The order of 2 forms of Cl₂N⁺, by two-sided energy bounds

A. NCl₂⁺ lies in the yz plane, with z pointing from N along the bisector of its two equal bonds. It has N–Cl = 1.63 Å and ∠ClNCl = 118°. Its state is the lowest ¹A₁ in C₂v, from 5b₂² 7a₁² 6b₂² 8a₁² 2b₁² 7b₂² 2a₂² 9a₁².
B. NCl₂⁺ lies in the yz plane, with z pointing from N along the bisector of its two equal bonds. It has N–Cl = 1.60 Å and ∠ClNCl = 137°. Its state is the lowest ³B₁ in C₂v, from 5b₂² 7a₁² 6b₂² 2b₁² 8a₁² 2a₂² 7b₂² 9a₁¹ 3b₁¹.

At each geometry Ĥ is the Coulomb Hamiltonian of 16 electrons (24 more are frozen) in 11 orbitals: the highest occupied orbitals of restricted Hartree–Fock in cc-pVTZ, and the virtual combinations that complete the STO-3G space by largest overlap. Its rounded integrals define a finite-basis problem, not the continuum one. Bound the energy differences, in mEh, from k Lanczos steps on each Hartree–Fock (HF) determinant. Bounds are rounded outwards. Widths are taken from the printed bounds; other table entries, intermediate steps and diagnostics use unrounded values.

As exceptions, Ritz differences and bounds on differences come from bounds that are already rounded.

Count each spectrum from its own HF energy (−973.012 Eh for A), so that the first Lanczos element is a₁ = 0. Later diagonal elements are a_k, and off-diagonal ones b_k. β is the second level rounded down, proved by an untimed Cholesky factorization of the whole matrix with its lowest state lifted. Percentages are the largest uncertified weights of excitations.
form | HF energy | states | second level | β | largest part of b₁² | b₁ | a₂ | b₂
A | 0 | 2351 | 71% 9a₁² → 3b₁² | 139 | 18% 6b₂ 2b₁ → 3b₁ 8b₂ | 369.35 | 1552.31 | 744.58
B | −10.017 | 3288 | 48% 8a₁ → 9a₁ | 146 | 11% 7a₁ 6b₂ → 10a₁ 8b₂ | 313.56 | 1634.33 | 688.67

The lowest Ritz value U is an upper bound, and Temple's U − σ²/(β − U) a lower one. Lehmann's, the best from the same moments, is the lowest level after adding the diagonal element that makes β an eigenvalue. Take k = 2. For A, U = 1552.31/2 − √(1552.31²/4 + 369.35²) ≈ −83.40, with the residual σ = 744.58×83.40/√(369.35² + 83.40²) = 164.00, so Temple gives −83.40 − 164.00²/222.40 ≈ −204.4. Lehmann's extra element is 139 + 744.58²/(1552.31 − 139 + 369.35²/139) = 370.5, which gives −184.8. For B, U = 1634.33/2 − √(1634.33²/4 + 313.56²) ≈ −58.09, with the residual σ = 688.67×58.09/√(313.56² + 58.09²) = 125.45, so Temple gives −58.09 − 125.45²/204.09 ≈ −135.3. Lehmann's extra element is 146 + 688.67²/(1634.33 − 146 + 313.56²/146) = 365.4, which gives −124.4.

To enclose the difference between B and A (uncertified, 24.11), start from that of the HF energies, add a bound on the first one's correlation energy, and subtract the opposite bound on the second's. The correlation energies shown use Lehmann's bound:
k | ms | correlation, A | correlation, B | Ritz difference (no bound) | Temple | Lehmann | width/difference
1 | 33 | [−981.5, 0] | [−673.5, 0] | −10.0 | [−683.6, 971.5] | [−683.6, 971.5] | 69
2 | 71 | [−184.8, −83.3] | [−124.4, −58.0] | 15.3 | [−62.1, 136.4] | [−51.2, 116.8] | 7.0
3 | 110 | [−124.4, −96.0] | [−84.6, −65.7] | 20.28 | [−7.9, 62.6] | [1.3, 48.7] | 2.0
4 | 150 | [−112.5, −100.7] | [−76.4, −68.6] | 22.08 | [6.9, 45.9] | [14.2, 33.9] | 0.82
6 | 210 | [−107.5, −104.5] | [−73.0, −70.9] | 23.58 | [17.1, 32.9] | [21.4, 26.6] | 0.22
8 | 280 | [−106.71, −105.98] | [−72.41, −71.93] | 24.03 | [22.11, 26.87] | [23.55, 24.77] | 0.051
10 | 350 | [−106.48, −106.31] | [−72.31, −72.19] | 24.10 | [23.58, 24.61] | [23.98, 24.28] | 0.012
12 | 420 | [−106.410, −106.378] | [−72.272, −72.245] | 24.12 | [24.034, 24.189] | [24.088, 24.148] | 0.0025

Against the uncertified −106.39 and −72.26, the printed upper bounds at k = 4 are off by 5.69 and 3.66, which cancel to 2.03 in their difference. In the enclosure they add, along with Lehmann's 6.11 and 4.14, to 19.6 before its own rounding. The first row to prove that B lies above A is k = 3. Hartree–Fock has them the other way round, by 10.0.

form | largest weights (uncertified) | correlation, k = 12 | above A | kJ/mol | CCSD(T), kJ/mol
A | 89% RHF and 1.4% 2b₁ → 3b₁ | [−106.410, −106.378] | 0 | 0 | 0
B | 92% ROHF | [−72.272, −72.245] | [24.088, 24.148] | [63.24, 63.41] | 63.5

No other symmetry of the same spin in this space falls below these bounds. The last column, uncertified, correlates the valence electrons in all of cc-pVTZ. It agrees to 1% for B.